Exactly solvable pieces for the mixed-spin (3/2, 1) Heisenberg model on a 1/3-depleted body-centred cubic lattice, J = (2/3, 1/4, 1)

Spins 3/2 (A sites) and 1 (B sites) sit on an infinite body-centred cubic lattice with 1/3 of its sites removed. Its 3D cell has four sites (A1, A2, B1, B2), and A2(−1,0,0) is A2 shifted by (−1,0,0) cells. Each cell's ten bonds form three symmetry classes:
class 1, J₁ = 2/3: A1–A2, A1–A2(−1,0,0), A1–A2(0,1,0), A1–A2(−1,1,0) (making sheets)
class 2, J₂ = 1/4: A1–B1, A1–B1(−1,0,0), A2–B2(0,0,1), A2–B2(1,0,1) (making chains)
class 3, J₃ = 1: B1–B2, B1–B2(1,0,0) (making chains)
H = Σ J Sᵢ·Sⱼ counts each bond once, with ħ = 1. Bound the ground-state energy per site, e.

Decimal bounds are rounded outwards (lower ones down, upper ones up). Gaps and percentages come from the printed numbers.

Let cₖ be the mean of ⟨S·S⟩ over class k. The classes have 1, 1 and 1/2 bonds per site, so e = (2/3)c₁ + (1/4)c₂ + (1/2)c₃. An operator inequality on a small piece, averaged over its symmetry copies, constrains c₁, c₂ and c₃ in any state. Minimizing e under such constraints gives a lower bound. A piece's sites are numbered as listed, and a sum of spins shares its letter with its quantum number.

Single bonds allow −15/4 ≤ c₁ ≤ 9/4 for spins 3/2 and 3/2, −5/2 ≤ c₂ ≤ 3/2 for spins 1 and 3/2 and −2 ≤ c₃ ≤ 1 for spins 1 and 1, so e ≥ −33/8, with the optimum c = (−15/4, −5/2, −2).

Stars.
(a) On the three-arm star {B1, B2, B2(1,0,0), A1}, K = S₂+S₃+S₄ and T = S₁+K give S₁·K = (1/2)T(T+1) − (1/2)K(K+1) − 1, with minimum −9/2 at (K, T) = (7/2, 5/2) (next −7/2 at (5/2, 3/2), then −5/2 at (3/2, 1/2)). Its bonds 1–4 (class 2) and 1–2, 1–3 (class 3) give c₂ + 2c₃ ≥ −9/2, which the last optimum's −13/2 violates.
(b) On the four-arm star {A1, A2, A2(−1,0,0), A2(0,1,0), A2(−1,1,0)}, K = S₂+S₃+S₄+S₅ and T = S₁+K give S₁·K = (1/2)T(T+1) − (1/2)K(K+1) − 15/8, with minimum −21/2 at (K, T) = (6, 9/2) (next −9 at (5, 7/2), then −15/2 at (4, 5/2)). Its four bonds of class 1 give 4c₁ ≥ −21/2, which the last optimum's −15 violates.
By (a) and (b), e = (1/4)(c₂ + 2c₃) + (1/6)(4c₁) ≥ −9/8 − 7/4 = −23/8, now at c = (−21/8, −3/2, −3/2).

Complete multipartite pieces.
(c) On the square {B1, B1(−1,0,0), B2, A1} (opposite corners first), K = S₁+S₂, L = S₃+S₄ and T = K+L give K·L = (1/2)T(T+1) − (1/2)L(L+1) − (1/2)K(K+1), with minimum −7 at (K, L, T) = (2, 5/2, 1/2) (next −11/2 at (2, 5/2, 3/2)). Its bonds 1–4, 2–4 (class 2) and 1–3, 2–3 (class 3) give 2c₂ + 2c₃ ≥ −7, which the last optimum's −6 satisfies.
They gain nothing, as c = (−21/8, −3/2, −3/2) still satisfies all 4 inequalities kept for these pieces. The others aren't listed here.

Trial states give upper bounds.
Put A2 and B1 down and A1 and B2 up in every cell. Then 4 of 4, 4 of 4 and 2 of 2 bonds are antiparallel, so c = (−9/4, −3/2, −1) and e ≤ −19/8 = −2.375.
On each antiparallel bond of class 1 or 3, with i up and j down, now apply exp(−2iθ SˣᵢSʸⱼ), and write s = sin θ, u = cos θ. These gates commute, and a partner of spin S shortens a site's mean spin by u^(2S). Summing 2S over a site's partners gives m = 12 (A1, A2) and 4 (B1, B2). With g = uᵐ⁻¹, a gated bond's ⟨S·S⟩ is multiplied by gᵢgⱼ + s(gᵢ + gⱼ), and any other's by u^(2S) for each partner that its ends don't share:
  c₁ = −(9/4)u²² − (9/2)su¹¹
  c₂ = −(3/2)u¹⁶
  c₃ = −u⁶ − 2su³
At s = 0.09, c ≈ (−2.4447, −1.4055, −1.1537) and e ≤ −2.5580.

Each row keeps the pieces above it, except in the last column. Gaps run from the exact fractions above to the −2.5580 of the gated state, relative to its magnitude.
pieces added | inequalities kept for these pieces (the strongest for each left side) | e ≥ | gap | e ≥ from these and single bonds
single bonds | 6 | −4.1250 | 61% | −4.1250
stars | 10 | −2.8750 | 12% | −2.8750
complete multipartite pieces | 4 | −2.8750 | 12% | −3.3750
The last column also rests on:
  4c₁ ≥ −12, from equal weights on the square {A1, A1(1,0,0), A2, A2(0,1,0)} (opposite corners first)
  for complete multipartite pieces, e = (1/4)c₃ + (1/8)(2c₂ + 2c₃) + (1/6)(4c₁) ≥ −1/2 − 7/8 − 2 = −27/8
Of the inequalities kept in all rows together, ten aren't printed above, as no bound in the table needs them.

So −2.8750 ≤ e ≤ −2.5580. The gated state leaves slack 0.7871 in (a) and 0.7212 in (b). Multiplied by 1/4 and 1/6, that is 62% and 38% of the gap of 0.3170. With e ≤ −2.5580, single bonds and the lettered inequalities force −2.625 ≤ c₁ ≤ −2.149; c₂ ≤ 0.768; c₃ ≤ −0.366.